The ground-state spin of Mn₇ as a 7-site fragment of the face-centred cubic lattice

Sites 1, 2, 3, 5 are Mn⁴⁺ (s = 3/2); sites 4, 6, 7 are Mn³⁺ (s = 2). H = Σ J Sᵢ·Sⱼ over 12 bonds (model values, cm⁻¹):
J = 60 on 2–4, 2–6, 2–7
J = −20 on 1–2, 2–3, 2–5
J = −10 on 1–4, 3–7, 5–6
J = 4 on 4–6, 4–7, 6–7
Without diagonalizing, which total spin from 0 to 12 has the least energy E(S)? M is the total Sᶻ.

Bounds are rounded outwards (lower ones down, upper ones up). Differences and the percentage come from the printed bounds.

Lieb–Mattis fails on the loop 1–2–4–1, with its 1 antiferromagnetic bond. A best collinear state turns 4, 6, 7 down and frustrates 1–4, 3–7, 4–6, 4–7, 5–6, 6–7, for an energy −813 + 2×138 = −537 and |M| = 0.

S(A) sums the spins on the sites A, and a ⊗ b → c gives the sizes of two spins and of their sum. In a coupled state Sᵢ acts as gᵢS(A) (projection theorem), with g = 1 at first. Joining A to B adds the energy K times the product S(A)·S(B), where K = Σ J gᵢgⱼ over the bonds between them:
  Align S(1,2,3,5) to 6: g = 1/4, inner bonds −3×20×2.25 = −135.
  Align S(4,6,7) to 6: g = 1/3, inner bonds 3×4×4 = 48.
  S(1,2,3,5) with S(4,6,7), 6 ⊗ 6 → 0: product (0 − 42 − 42)/2 = −42, K = −3×10×(1/4)×(1/3) + 3×60×(1/4)×(1/3) = 12.5, energy −525.
So min E ≤ −135 + 48 − 525 = −612, with S = 0. A matrix-product state certifies E(0) ≤ −622.89. Any sector with a lower bound above that is out.

Split H − 330M into solvable pieces, whose minima add up to a lower bound. M′ is a piece's own M:
  −20 S₁·S₂ is least at 3/2 ⊗ 3/2 → 3: 20×(−2.25) = −45; likewise S₂·S₃ and S₂·S₅
  −10 S₁·S₄ is least at 3/2 ⊗ 2 → 7/2: 10×(−3) = −30; likewise S₃·S₇ and S₅·S₆
  56 S₂·S(4,6,7) − 308M′ is least at 3/2 ⊗ 6 → 9/2: 56×(−10.5) − 308×(9/2) = −1974
  2 S(2,4,6,7)² − 22M′ is least at spin 9/2: 2×24.75 − 22×(9/2) = −49.5
Bonds in several pieces get their full J: 56 + 4 = 60 on 2–4 (and bonds equivalent by symmetry). The pieces' fields total 0 on 1, 3, 5; 308 + 22 = 330 on 2, 4, 6, 7. The field missing on single spins costs at most 3×330×(3/2) = 1485. Subtract the squares' s(s+1) terms, 43.5. The sum is −3×45 − 3×30 − 1974 − 49.5 − 1485 − 43.5 = −3777, so at M = S, E(S) ≥ −3777 + 330S. That reaches −622.89 at S ≈ 9.56, and excludes S ≥ 10.

A moment bound minimizes ⟨H⟩ requiring only ⟨O†O⟩ ≥ 0 for spin polynomials O of a given degree (at degree 3, scalars and vectors on connected sites), and that S² acts as S(S+1) in the moments used. Optimality adds two facts about a sector's lowest state: ⟨[H, Sᵢ·Sⱼ×Sₖ]⟩ = 0, and ⟨[O, [H, O]]⟩ ≥ 0 for O = Σ c Sᵢ·Sⱼ. Certified bounds on E(S) (costs are for S = 0), with a dash where one wasn't run:
S | multiplets | degree 1 (6 moments, <0.1 s) ≥ | degree 2 (56, <0.1 s) ≥ | + optimality (56, <0.1 s) ≥ | + degree 3 (268, 2 s) ≥ | trial ≤
0 | 151 | −861.20 | −625.32 | −624.48 | −622.91 | −622.89
1 | 420 | −863.60 | −625.31 | −624.56 | −622.19 | −622.11
2 | 600 | −861.54 | −624.00 | −623.56 | −620.70 | –
3 | 664 | −858.27 | −621.88 | – | – | –
4 | 621 | −853.52 | −618.78 | – | – | –
5 | 505 | −846.94 | −614.47 | – | – | –
6 | 360 | −837.96 | −608.53 | – | – | –
7 | 225 | −825.75 | −600.33 | – | – | –
8 | 122 | −808.99 | −588.79 | – | – | –
9 | 56 | −785.29 | −571.73 | – | – | –
The spins not listed are already excluded.

Degree 1 removes none; degree 2 removes S = 3 to 9; optimality removes none; degree 3 removes S = 1 and 2. E(0) is enclosed to 0.02 cm⁻¹ (0.0032% of 622.89). So the ground state has S = 0, as the collinear state suggests. The lowest level of another spin lies between −622.19 + 622.89 = 0.7 and −622.11 + 622.91 = 0.8 cm⁻¹ higher.

Uncertified, symmetrized ⟨Sᵢ·Sⱼ⟩ at S = 0 in the last relaxation (trial state in brackets), for one bond of each symmetry class: 2.17 (2.17) on 1–2, −2.61 (−2.61) on 1–4, −3.42 (−3.42) on 2–4, 3.67 (3.68) on 4–6.